Two qubits with XX coupling, and one mode with anisotropic coupling

With Pauli matrices X, Y, Z and an untruncated oscillator a, in units of a's quantum,
H = 0.5(Z₁ + Z₂) + X₁X₂ + a†a + [(0.5(X₁ − X₂) + 0.25i(Y₁ − Y₂))a† + h.c.].
Bound the ground energy E from below, by sums of squares and by constraints on the ground state's moments.

Bounds are rounded outwards (lower ones down, upper ones up). Gaps and percentages come from the printed numbers, unless stated otherwise.

H is real and commutes with Z₁Z₂(−1)^(a†a) and the relabelling (2 → 1, 1 → 2, a → −a). A Ritz state with up to 10 quanta gives E ≤ −2.281077, which is S ≈ 0.867 below the uncoupled level at −1.414. Dropping the square A†A with A = 0.5(X₁ − X₂) + 0.25i(Y₁ − Y₂) + a leaves −0.625 + 0.75(Z₁ + Z₂) + 1.5X₁X₂ + 0.125Y₁Y₂, so E ≥ −2.6599, a gap of 0.44 S.

Any other squares A†A may be dropped too, if what remains acts on the qubits alone. Letting A combine a, a† and qubit operators of the same symmetry gives −2.3490, closing 82% of that gap. Further terms in A, the best pair first, with the runners-up in brackets:
X₁X₂a and X₁X₂a†: −2.3129, 92% closed (in their place, the pair with Z₁Z₂a would reach about −2.3231 and that with Y₁Y₂a −2.3256).

Rounded, such a certificate is H = R + Σ Qᵢⱼvᵢ†vⱼ, with Q positive semidefinite and given by its lower triangle:
v = (X₁ − X₂, i(Y₁ − Y₂), X₁Z₂ − Z₁X₂, i(Y₁Z₂ − Z₁Y₂), a, a†, X₁X₂a, X₁X₂a†),
Q = [0.272; −0.111, 0.167; 0.111, −0.135, 0.167; −0.016, 0.014, −0.014, 0.003; 0.204, 0.004, −0.002, −0.006, 0.245; 0.046, −0.121, 0.002, −0.006, 0, 0.255; −0.204, −0.002, 0.004, 0.006, −0.204, 0, 0.245; −0.046, 0.002, −0.121, 0.006, 0, 0.204, 0, 0.255].
Expanding reproduces H's terms with oscillators, here up to adjoints and relabelling:
X₁a: 0.204 + 0.046 + 0.204 + 0.046 = 0.5
iY₁a: −0.004 − 0.121 − 0.004 − 0.121 = −0.25
a†a: 0.245 + 0.255 + 0.245 + 0.255 = 1
X₁Z₂a: −0.002 + 0.002 − 0.002 + 0.002 = 0
iY₁Z₂a: 0.006 − 0.006 + 0.006 − 0.006 = 0
X₁X₂a†a: −2·0.204 + 2·0.204 = 0
What remains is R = −1.728 + 0.602X₁X₂ + 0.604(Y₁Y₂ − Z₁Z₂), whose lowest eigenvalue gives E ≥ −2.334. This short version closes 86% of the first gap.

Allowing every A that is linear in the oscillator is the same as minimizing ⟨H⟩ over moments of degree 2 with all ⟨A†A⟩ ≥ 0, and gives −2.28189. An eigenstate also has ⟨[H, O]⟩ = 0, which that optimum violates. Of the most violated cases, these four gain most, with shares from unrounded bounds:
[H, X₁a] = −0.5 + 0.25Z₁ + 0.5X₁X₂ + 0.25iX₁Y₂ − X₁a + iY₁a − 0.5(Z₁a² − Z₁a†a) has the mean 0.0084. Imposed alone, it closes 2.3% of what is left.
[H, iY₁Z₂a] = 0.25Z₂ + 0.25iY₁X₂ − 0.5(Y₁Y₂ + Z₁Z₂) + X₁Z₂a − iY₁Z₂a − 0.5i(Y₁X₂a² − Y₁X₂a†a) − Y₁Y₂a² − Y₁Y₂a†a − Z₁Z₂a² − Z₁Z₂a†a has the mean 0.0084. Imposed alone, it closes under 1% of what is left.
[H, iY₁a] = 0.25 − 0.5Z₁ + 0.5iY₁X₂ − 0.25Y₁Y₂ + X₁a − iY₁a − 2Z₁X₂a − Z₁a² − Z₁a†a has the mean 0.0015. Imposed alone, it closes under 1% of what is left.
[H, X₁Z₂a] = −0.5Z₂ + 0.25(X₁X₂ + Z₁Z₂) + 0.5iX₁Y₂ − 2iY₂a − X₁Z₂a + iY₁Z₂a − 0.5(X₁X₂a² − X₁X₂a†a + Z₁Z₂a² − Z₁Z₂a†a) + i(X₁Y₂a² + X₁Y₂a†a) has the mean 0.0014. Imposed alone, it closes under 1% of what is left.
A ground state has ⟨O†[H, O]⟩ ≥ 0 as well, since O cannot lower its energy. One case limits the fourth moment:
O = a²: ⟨X₁a†²a − X₂a†²a + 0.5i(Y₁a†²a − Y₂a†²a) + 2a†²a²⟩ ≤ 0.

In the table O runs over the products whose commutator fits the degree, and ⟨Oᵢ†[H, Oⱼ]⟩ is a positive matrix.
constraints | moments | lower bound | gap/S | time
degree 2: squares | 19 | −2.28189 | 9.4e-4 | 10 ms
and [H, O] | 19 | −2.28183 | 8.7e-4 | 10 ms
and O†[H, O] | 19 | −2.28183 | 8.7e-4 | 30 ms
degree 4: squares alone | 44 | −2.28189 | 9.4e-4 | 30 ms
and O†[H, O] for O = a² | 44 | −2.28174 | 7.6e-4 | 20 ms
and [H, O] | 44 | −2.28125 | 2.0e-4 | 30 ms
and O†[H, O] | 44 | −2.281110* | 3.8e-5 | 70 ms
*Proved, but the solver was too inaccurate to tell whether these constraints give more.
Squares of degree 4 alone gain nothing, as their quartic terms cannot cancel. The solver's residuals are bounded with the ground state's ‖aᵏψ‖ ≤ 1.5ᵏ, which follows from taking those powers for O. Maximizing ⟨H⟩ under the last row's constraints gives E ≤ −2.28093 with no trial state.

With ⟨H⟩ held below the Ritz bound, the sixth row encloses these moments of the equal mixture of ground states:
moment | first row's optimum (uncertified) | proved
⟨Z₁⟩ | −0.394 | [−0.396, −0.394]
⟨X₁X₂⟩ | −0.833 | [−0.8336, −0.8327]
⟨X₁a⟩ | −0.796 | [−0.796, −0.793]
⟨iY₁a⟩ | 0.156 | [0.1546, 0.1557]
⟨a²⟩ | 0.718 | [0.715, 0.718]
⟨a†a⟩ | 0.693 | [0.689, 0.692]